Is the CCSD density matrix that of any state? XeF⁺, (10e, 10o)

The bond length is set to 1.86 Å. H is the Coulomb Hamiltonian of 10 electrons in the 10 natural orbitals of a ¹A₁ CASSCF/def2-SVP (core potential on Xe) solution, with 12 inner orbitals (7 a₁, 1 a₂, 2 b₁, 2 b₂) kept full. This finite model is defined by its integrals in double precision, and its lower bounds say nothing about the continuum.

Orbitals (C2v labels; main atomic weights; outer means beyond the valence shells):
1 (b₁), 2 (b₂): Xe 5pπ
3 (b₁), 4 (b₂): F 2pπ
5 (a₁): σ; F 2p 66%, Xe 5p 31%
6 (a₁): σ*; Xe 5p 52%, F 2p 29%, non-valence 14%
7 (b₁), 8 (b₂): outer F pπ
9 (a₁), 10 (a₂): outer F dδ

The determinant Φ with occupations |2222200000⟩ lies at −427.1475 hartree. E is H's lowest singlet eigenvalue, in millihartree (mEh) from there, and −E will be called the correlation energy. Which positivity conditions do the CCSD moments break, and does that take the CCSD energy below E?

Energy bounds are rounded outwards (lower ones down, upper ones up), and the Hartree–Fock, MP2, CCSD and CCSD(T) energies towards E. The bounds' gaps, and the percentages that follow, come from the printed numbers.

⟨H⟩ is linear in the one- and two-electron density matrices (the moments), so its minimum under conditions that every state obeys is a lower bound, here certified in interval arithmetic. The minimizing moments are called the optimum. With annihilators a, occupations n = a†a and their total N, ⟨B†B⟩ ≥ 0 for any linear combination B of monomials aa (D), a†a† (Q) or a†a (G). For aaa (T1) or a†aa (T2), the three-electron terms cancel in ⟨B†B + BB†⟩ ≥ 0. The moments are spin-invariant, and obey the sum rules ⟨X(N − 10)⟩ = ⟨XS_z⟩ = 0 for X = 1 or a†a.

Full CI (4,956 ¹A₁ functions) gives a state Ψ with the leading weights |2222200000⟩ 0.956, |2222020000⟩ 0.018, |2212111000⟩ 0.0063, |2221110100⟩ 0.0063, |2211201100⟩ 0.0041, |2202202000⟩ 0.0023. Ψ proves E ≤ −126.672 and is numerically exact, so a lower bound's gap to that is its own slack. MP2, CCSD (iterated from the CISD amplitudes) and CCSD(T) are floating-point values for the same H, on the restricted Hartree–Fock solution that Φ relaxes to. Its HOMO–LUMO gap is 0.80 hartree. In mEh from Φ, it lies at −0.258, MP2 at −125.024, CCSD at −125.538 and CCSD(T) at −126.109.

The CCSD moments are symmetrized matrix elements between its left (Λ) and right states. They obey the sum rules and give its energy, but since the two states differ, squares need not be positive. Like the optima, they are uncertified. In this selection, n with no arrow counts both spins, and S is an orbital's spin.
rounded mean of | Ψ | CCSD | DQG+T1+T2 | DQG
n₁, n₂ | 2.000 | 2.000 | 1.999 | 1.998
n₃, n₄ | 1.981 | 1.981 | 1.980 | 1.980
n₅ | 1.949 | 1.950 | 1.949 | 1.944
n₆ | 0.053 | 0.052 | 0.054 | 0.059
n₇, n₈ | 0.016 | 0.016 | 0.017 | 0.018
n₉, n₁₀ | 0.002 | 0.002 | 0.002 | 0.003
a†₆↑a†₆↓a₅↓a₅↑ | −0.135 | −0.134 | −0.135 | −0.143
a†₇↑a†₇↓a₃↓a₃↑ | −0.050 | −0.049 | −0.050 | −0.054
a†₆↑a†₆↓a₃↓a₃↑ | −0.020 | −0.020 | −0.020 | −0.018
S₅·S₆ | −0.009 | −0.009 | −0.009 | −0.009
S₃·S₇ | −0.008 | −0.008 | −0.008 | −0.008

An eigenvalue is the least value of a condition's mean square over B with coefficients of norm 1. For the CCSD moments:
condition | eigenvalue | its operator B
D | −0.00007 | 0.58 a₇↓a₇↑ + 0.58 a₈↓a₈↑ − 0.47 a₆↓a₆↑ + 0.23 a₉↓a₉↑ + 0.23 a₁₀↓a₁₀↑ + …
Q | −0.00009 | 0.97 a†₅↑a†₅↓ − 0.15 a†₃↑a†₃↓ − 0.15 a†₄↑a†₄↓ + 0.13 a†₆↑a†₆↓ + …
G | −0.00009 | 0.67 a†₅↑a₆↑ − 0.67 a†₅↓a₆↓ + 0.15 a†₃↑a₇↑ − 0.15 a†₃↓a₇↓ + 0.15 a†₄↑a₈↑ + …
T1 | −0.00005 | 0.54 a₇↑a₆↓a₁↑ + 0.54 a₈↑a₆↓a₂↑ − 0.43 a₇↓a₆↑a₁↑ − 0.43 a₈↓a₆↑a₂↑ − 0.13 a₆↓a₆↑a₅↑ + …
T2 | −0.00016 | 0.43 n₆↓a₆↑ − 0.39 n₅↑a₆↑ − 0.24 a†₃↑a₇↑a₅↑ − 0.24 a†₄↑a₈↑a₅↑ + 0.23 n₇↑a₆↑ + …

CCSD violates D, for example on orbitals 3, 4 [F 2pπ] and 7, 8 [outer F pπ]. Take B₁ = a₄↑a₃↑ and B₂ = a₈↑a₇↑.
rounded mean of | Ψ | CCSD
B₁†B₁ = n₃↑n₄↑ | 0.982016 | 0.982550
B₂†B₂ = n₇↑n₈↑ | 0.000968 | 0.000788
B₁†B₂ = a†₃↑a†₄↑a₈↑a₇↑ | −0.028835 | −0.028252
In the last column the cross term's size exceeds the Cauchy–Schwarz limit √(0.982550×0.000788) = 0.027825. For B = B₁ + 32B₂, ⟨B†B⟩ = 0.982550 + 1024×0.000788 − 64×0.028252 = −0.018666, against 0.127808 in Ψ.

CCSD violates Q, for example on orbitals 3 [F 2pπ], 5 [σ], 6 [σ*] and 7 [outer F pπ]. Take B₁ = a†₆↑a†₇↑ and B₂ = a†₃↑a†₅↑.
rounded mean of | Ψ | CCSD
B₁†B₁ = (1−n₆↑)(1−n₇↑) = 1 − n₆↑ − n₇↑ + n₆↑n₇↑ | 0.966761 | 0.967339
B₂†B₂ = (1−n₃↑)(1−n₅↑) = 1 − n₃↑ − n₅↑ + n₃↑n₅↑ | 0.001612 | 0.001211
B₁†B₂ = a₇↑a₆↑a†₃↑a†₅↑ = a†₃↑a†₅↑a₇↑a₆↑ | −0.035414 | −0.034617
In the last column the cross term's size exceeds the Cauchy–Schwarz limit √(0.967339×0.001211) = 0.034226. For B = B₁ + 26B₂, ⟨B†B⟩ = 0.967339 + 676×0.001211 − 52×0.034617 = −0.014109, against 0.214945 in Ψ.

CCSD violates G, for example on orbitals 3 [F 2pπ], 5 [σ], 6 [σ*] and 7 [outer F pπ]. Take B₁ = a†₇↑a₅↓, B₂ = a†₆↑a₃↓ and B₃ = a†₅↑a₇↓.
rounded mean of | Ψ | CCSD
B₁†B₁ = n₅↓(1−n₇↑) = n₅↓ − n₅↓n₇↑ | 0.96851 | 0.96901
B₂†B₂ = n₃↓(1−n₆↑) = n₃↓ − n₃↓n₆↑ | 0.96648 | 0.96704
B₃†B₃ = (1−n₅↑)n₇↓ = n₇↓ − n₅↑n₇↓ | 0.00232 | 0.00195
B₁†B₂ = a†₅↓a₇↑a†₆↑a₃↓ = −a†₅↓a†₆↑a₇↑a₃↓ | −0.00115 | −0.00115
B₁†B₃ = a†₅↓a₇↑a†₅↑a₇↓ = −a†₅↑a†₅↓a₇↓a₇↑ | 0.00607 | 0.00610
B₂†B₃ = a†₃↓a₆↑a†₅↑a₇↓ = a†₃↓a†₅↑a₇↓a₆↑ | −0.04427 | −0.04351
For B = B₁ − 5B₂ − 105B₃, the last column gives ⟨B†B⟩ = 0.96901 + 25×0.96704 + 11025×0.00195 + 10×0.00115 − 210×0.00610 − 1050×0.04351 = −0.31124, against 2.96181 in Ψ.

CCSD violates T1, for example on orbitals 1 [Xe 5pπ], 3 [F 2pπ], 5 [σ], 6 [σ*] and 7 [outer F pπ]. Take B₁ = a₅↑a₃↑a₁↑ and B₂ = a₇↑a₆↑a₁↑ (braces are anticommutators).
rounded mean of | Ψ | CCSD
{B₁†, B₁} = n₁↑n₃↑n₅↑ + (1−n₁↑)(1−n₃↑)(1−n₅↑) = 1 − n₁↑ − n₃↑ − n₅↑ + n₁↑n₃↑ + n₁↑n₅↑ + n₃↑n₅↑ | 0.96617 | 0.96669
{B₂†, B₂} = n₁↑n₆↑n₇↑ + (1−n₁↑)(1−n₆↑)(1−n₇↑) | 0.00159 | 0.00121
{B₁†, B₂} = [n₁↑ + (1−n₁↑)]a†₃↑a†₅↑a₇↑a₆↑ = a†₃↑a†₅↑a₇↑a₆↑ | −0.03541 | −0.03462
In the last column the cross term's size exceeds the Cauchy–Schwarz limit √(0.96669×0.00121) = 0.03420. For B = B₁ + 26B₂, ⟨B†B + BB†⟩ = 0.96669 + 676×0.00121 − 52×0.03462 = −0.01559, against 0.19969 in Ψ.

CCSD violates T2, for example on orbitals 1 [Xe 5pπ], 3, 4 [F 2pπ], 5 [σ], 6 [σ*] and 7, 8 [outer F pπ]. Take B₁ = a†₆↓a₅↑a₁↑, B₂ = a†₅↓a₆↑a₁↑, B₃ = a†₄↓a₈↑a₁↑ and B₄ = a†₃↓a₇↑a₁↑.
rounded mean of | Ψ | CCSD
{B₁†, B₁} = n₁↑n₅↑(1−n₆↓) + (1−n₁↑)(1−n₅↑)n₆↓ = n₆↓ + n₁↑n₅↑ − n₁↑n₆↓ − n₅↑n₆↓ | 0.966813 | 0.967493
{B₂†, B₂} = n₁↑(1−n₅↓)n₆↑ + (1−n₁↑)n₅↓(1−n₆↑) | 0.019125 | 0.018675
{B₃†, B₃} = n₁↑(1−n₄↓)n₈↑ + (1−n₁↑)n₄↓(1−n₈↑) | 0.002987 | 0.002736
{B₄†, B₄} = n₁↑(1−n₃↓)n₇↑ + (1−n₁↑)n₃↓(1−n₇↑) | 0.002904 | 0.002661
{B₁†, B₂} = −[n₁↑ + (1−n₁↑)]a†₅↑a†₅↓a₆↓a₆↑ = −a†₅↑a†₅↓a₆↓a₆↑ | 0.134647 | 0.133958
{B₁†, B₃} = −[n₁↑ + (1−n₁↑)]a†₄↓a†₅↑a₈↑a₆↓ = −a†₄↓a†₅↑a₈↑a₆↓ | −0.008860 | −0.008897
{B₁†, B₄} = −[n₁↑ + (1−n₁↑)]a†₃↓a†₅↑a₇↑a₆↓ = −a†₃↓a†₅↑a₇↑a₆↓ | −0.008860 | −0.008897
{B₂†, B₃} = −[n₁↑ + (1−n₁↑)]a†₄↓a†₆↑a₈↑a₅↓ = −a†₄↓a†₆↑a₈↑a₅↓ | −0.001724 | −0.001747
{B₂†, B₄} = −[n₁↑ + (1−n₁↑)]a†₃↓a†₆↑a₇↑a₅↓ = −a†₃↓a†₆↑a₇↑a₅↓ | −0.001724 | −0.001747
{B₃†, B₄} = −[n₁↑ + (1−n₁↑)]a†₃↓a†₈↑a₇↑a₄↓ = −a†₃↓a†₈↑a₇↑a₄↓ | 0.000830 | 0.000814
For B = 2B₁ − 15B₂ − 2B₃ − 2B₄, the last column gives ⟨B†B + BB†⟩ = 4×0.967493 + 225×0.018675 + 4×0.002736 + 4×0.002661 − 60×0.133958 + 8×0.008897 + 8×0.008897 − 60×0.001747 − 60×0.001747 + 8×0.000814 = −0.004821, against 0.056641 in Ψ.

The lower bounds L are:
conditions | L | gap over −E | seconds
DQ | −727.145 | 474% | 0.4
DQG | −134.235 | 6.0% | 0.6
DQG+T1 | −131.525 | 3.8% | 1.8
DQG+T1+T2 | −126.976 | 0.24% | 12
Each comes with an identity ⟨H⟩ − L = a sum of squares, which holds for any moments that obey the sum rules. Split by condition, the certificates found give, in mEh:
certificate | moments | D | Q | G | T1 | T2 | rounding | ⟨H⟩ − L
DQ | Ψ | 271.086 | 329.386 | – | – | – | 0.001 | 600.473
DQ | CCSD | 268.323 | 333.284 | – | – | – | 0.000 | 601.607
DQG | Ψ | 1.843 | 0.729 | 4.989 | – | – | 0.002 | 7.563
DQG | CCSD | 1.761 | 0.683 | 6.253 | – | – | 0.000 | 8.697
DQG+T1 | Ψ | 0.945 | 0.162 | 2.114 | 1.630 | – | 0.002 | 4.853
DQG+T1 | CCSD | 0.837 | 0.165 | 3.658 | 1.326 | – | 0.001 | 5.987
DQG+T1+T2 | Ψ | 0.000 | 0.002 | 0.009 | 0.000 | 0.292 | 0.001 | 0.304
DQG+T1+T2 | CCSD | 0.000 | 0.008 | 0.021 | 0.000 | 1.409 | 0.000 | 1.438

CCSD is at least 1.134 mEh above E (about 0.90% of −E), although no state has its moments. CCSD(T) is at least 0.563 mEh above E (about 0.44% of −E). MP2 is at least 1.648 mEh above E (about 1.3% of −E).